The spin of five strongly repelling electrons on a seven-site cluster with 16 bonds

The seven sites have one orbital each, and the 16 bonds are 1–2–…–7, 1–3, 1–6, 1–7, 2–6, 2–7, 3–5, 3–7, 4–6, 4–7 and 5–7. The Hamiltonian is H = −t Σ hᵢⱼ + U Σ nᵢ↑nᵢ↓, where hᵢⱼ = Σσ (c†ᵢσ cⱼσ + h.c.) hops along a bond. Here t = 1, so energies are in units of t.

This finite Hubbard model holds five electrons, and E(S) is its lowest energy with total spin S. Which spin does the ground state have at large U, and from which U on can that be proved?

Each U that suffices for the proof is rounded up, as are bounds marked ≤. Ratios come from the printed numbers.

The one-electron levels are −4.65427, −1, 0, 1 (twice), 1.25230 and 2.40198. The fully polarized state fills the lowest five, for an energy of −3.6543 at any U. Let T be the hopping, P project on states with no doubly occupied site, and Q = 1 − P. At U = ∞ only PTP is left.

S | multiplets in P | in Q | lowest of T | lowest of PTP
1/2 | 105 | 385 | −11.3085 | −5.5843
3/2 | 84 | 140 | −9.3085 | −5.0715
5/2 | 21 | 0 | −3.6543 | −3.6543

The doublet wins at U = ∞, and since that state feels no repulsion, its energy E* ≈ −5.5843 is an upper bound at every U. For another spin, let γ be the height of PTP above E*, and κ the depth of T below E*, so that Q(H − E*)Q ≥ U − κ. With B = QTP, the Schur complement shows that this spin lies above E* once U > κ + ‖B(PTP − E*)⁻¹B†‖, and more crudely once U > κ + ‖B‖²/γ. For S = 3/2 the crude value is about 3.7242 + 22.37/0.5128. Keeping all of QHQ gives the exact U at which the spin passes E*. Each value is rounded up and verified (0.03 s in all), and covers every larger U. S = 5/2 has no states in Q, and stays above E*.

S | κ | γ | ‖B‖² | U that suffices: crude | with the resolvent | with all of QHQ
3/2 | 3.7242 | 0.5128 | 22.37 | 47.4 | 41.8 | 35.4

So the ground state is a doublet for every U ≥ 35.4. The crude test asks for 1.34 times that, and the resolvent for 1.18 times. The doublet's own energy is lower at finite U, and an upper bound found at one U holds for all smaller U. Using it in place of E* extends the proof a step at a time.

from U | E(1/2) ≤ | first other spin to reach it | proved down to U
35.4 | −6.3013 | 3/2 | 13.1
13.1 | −7.2706 | 3/2 | 5.63
5.63 | −8.5382 | 3/2 | 1.59
1.59 | −10.2143 | none | 0

Together these prove S = 1/2 for all U ≥ 0. Uncertified values of E(S) − E*, for the spins that depend on U, are:

U | S = 1/2 | S = 3/2
1 | −4.999 | −3.217
2 | −4.397 | −2.780
5 | −3.142 | −1.829
10 | −2.061 | −0.998
20 | −1.193 | −0.347
50 | −0.519 | 0.143
100 | −0.266 | 0.324

Other electron numbers N < 7 go the same way. Near ties at U = ∞ are left undecided.

N | E* | other S | κ | γ | ‖B‖² | U with the resolvent | with all of QHQ
2 | −7.7334 (S = 0) | 1 | −2.0791 | 2.0791 | 0.00 | 0 | 0
3 | −7.7229 (S = 1/2) | 3/2 | −2.0686 | 2.0686 | 0.00 | 0 | 0
4 | −6.7773 (S = 0) | 1 | 3.5312 | 0.2143 | 22.50 | 105 | 97.5
4 | the same | 2 | −2.1230 | 2.1230 | 0.00 | 0 | 0
6 | −3.000 (S = 0 or 1, within 0.01) | – | – | – | – | – | –